Onsager's lower bound for Ni⁸⁺

Ni⁸⁺ (calcium-like nickel) has 20 electrons and a fixed nucleus, with H = Σᵢ(−½∇ᵢ² − 28/rᵢ) + W (continuum, nonrelativistic, atomic units), where W sums 1/rᵢⱼ over 190 pairs. Bound its lowest energy E by replacing W with a one-electron potential.

Bounds are rounded outwards (lower ones down, upper ones up). Gaps and percentages come from the printed numbers.

The Hartree–Fock determinant [Ar] 3d² ³F gives E ≤ −1485.3. Its repulsion, 436.1, is a spherical Hartree energy of 492.4 less X = 56.3 for exchange and self-interaction. Dropping W leaves hydrogenic shells with 2, 8 and 10 electrons, so E ≥ −28²(2/2 + 8/8 + 10/18) ≥ −2003.6.

Smear each electron into a unit cloud ∝ exp(−|x − xᵢ|²/s²). By Newton's theorem two clouds repel by at most 1/rᵢⱼ, and the 20 clouds minus any screening charge σ have positive Coulomb energy, a square that we drop. If σ is a sum of Gaussians with charges q and radii a,

W ≥ Σᵢu(rᵢ) − D,  u(r) = Σq erf(r/√(a² + s²))/r − 1/(√(2π)s),  D = ΣΣqq′/√(π(a² + a′²)).

The electrons are now independent, so E is at least the sum of the 20 lowest levels of −½∇² − 28/r + u, less D. One Gaussian, with q = 16.9, a = 0.28 and s = 0.11, makes u = 16.9 erf(r/√0.0905)/r − 1/(0.11√(2π)) and D = 16.9²/(0.28√(2π)) ≤ 406.94. Sturm counts bound the levels from below, per electron: 1s² −333.11, 2s² −48.69, 2p⁶ −46.12, 3s² −15.43, 3p⁶ −14.08, 3d² −11.13, so E ≥ −1177.92 − 406.94 ≥ −1584.9.

Mean radii run from 0.055 to 0.71, so let each electron take, at each r, the allowed s that makes u largest. Each row refits the parameters (the first four rows start from the later ones), and its gap is measured from −1485.3.

Gaussians in σ | total charge | allowed widths | E ≥ | gap | gap/X | seconds
1 | 16.9 | 0.11 | −1584.9 | 99.6 | 1.77 | 0.5
3 | 20 | 0.1 | −1569.2 | 83.9 | 1.49 | 0.4
3 | 20 | 0.07, 0.21 | −1546.3 | 61.0 | 1.08 | 0.4
3 | 19.9 | 0.052, 0.099, 0.24 | −1540.9 | 55.6 | 0.988 | 0.4
1 | 16.1 | all | −1561.0 | 75.7 | 1.34 | 0.3
2 | 19.4 | all | −1537.5 | 52.2 | 0.927 | 0.4
3 | 19.9 | all | −1535.6 | 50.3 | 0.893 | 1

Of the first row's gap, more Gaussians alone remove 16%, free widths alone 24%, and both 49%.

With the single width 0.1, (q, a) = (1.5, 0.11), (7, 0.18), (11.5, 0.59) gives D ≤ 442.04 and, per electron, the lower bounds 1s² −326.32, 2s² −47.21, 2p⁶ −43.76, 3s² −13.35, 3p⁶ −12.02, 3d² −9.34, so E ≥ −1127.12 − 442.04 ≥ −1569.2.

The last row's (q, a) = (2, 0.058), (6.9, 0.18), (11, 0.6) gives D ≤ 473.73 (the unrounded sum of self-energies near 27.5, 106, 80.5 and cross terms near 82.3, 41.2, 137). At a few radii, with one term for each Gaussian and the smeared electron's self-energy last, adding the terms as rounded:

r | best s | u(r) | screened charge 28 − ru
0.05 | 0.043 | 26.9 + 41.1 + 20.6 − 9.3 = 79.3 | 24.0
0.1 | 0.060 | 18.2 + 37.5 + 20.4 − 6.6 = 69.5 | 21.1
0.2 | 0.095 | 9.9 + 28.8 + 19.7 − 4.2 = 54.2 | 17.2
0.5 | 0.21 | 4.00 + 13.65 + 16.15 − 1.90 = 31.90 | 12.1
1 | 0.41 | 2.00 + 6.89 + 10.43 − 0.97 = 18.35 | 9.7
2 | 0.93 | 1.00 + 3.44 + 5.44 − 0.43 = 9.45 | 9.1

Its lowest levels, beside those of the bare nucleus:

subshell | electrons | −28²/2n² | level ≥ | running sum
1s | 2 | −392 | −313.82 | −627.64
2s | 2 | −98.0 | −45.21 | −718.06
2p | 6 | −98.0 | −41.05 | −964.36
3s | 2 | −43.6 | −11.33 | −987.02
3p | 6 | −43.6 | −9.95 | −1046.72
3d | 2 | −43.6 | −7.55 | −1061.82

So E ≥ −1061.82 − 473.73 ≥ −1535.6, and the gap of 50.3 is 3.4% of the upper bound's size and 12% of the repulsion. Deleting each Gaussian in turn, without refitting, costs 27, 125 and 86.

Evaluating each step in the determinant splits the gap (uncertified):

source | first row | last row
smearing | 44.8 | 22.3
square: clouds about their spherical mean | 37.0 | 26.9
square: that mean minus σ | 13.9 | 0.3
the rest: orbital relaxation, mesh and rounding | 3.9 | 0.8

The hole energy, u minus the potential of σ, stands in for exchange. Per electron:

orbital | ⟨r⟩ | s there | exchange | hole energy | ratio
1s | 0.055 | 0.045 | −9.41 | −14.2 | 1.5
2s | 0.25 | 0.11 | −3.33 | −5.88 | 1.8
2p | 0.22 | 0.10 | −3.21 | −6.56 | 2.0
3s | 0.70 | 0.29 | −1.30 | −2.42 | 1.9
3p | 0.71 | 0.29 | −1.12 | −2.43 | 2.2
3d | 0.69 | 0.28 | −1.10 | −2.35 | 2.1

Summed over the determinant's electrons, hole energies overshoot exchange by 9.6, 25 and 13 in shells n = 1, 2 and 3. The gap is 7.0 times the 3d orbital's binding energy, 7.15, far too coarse for ionization energies.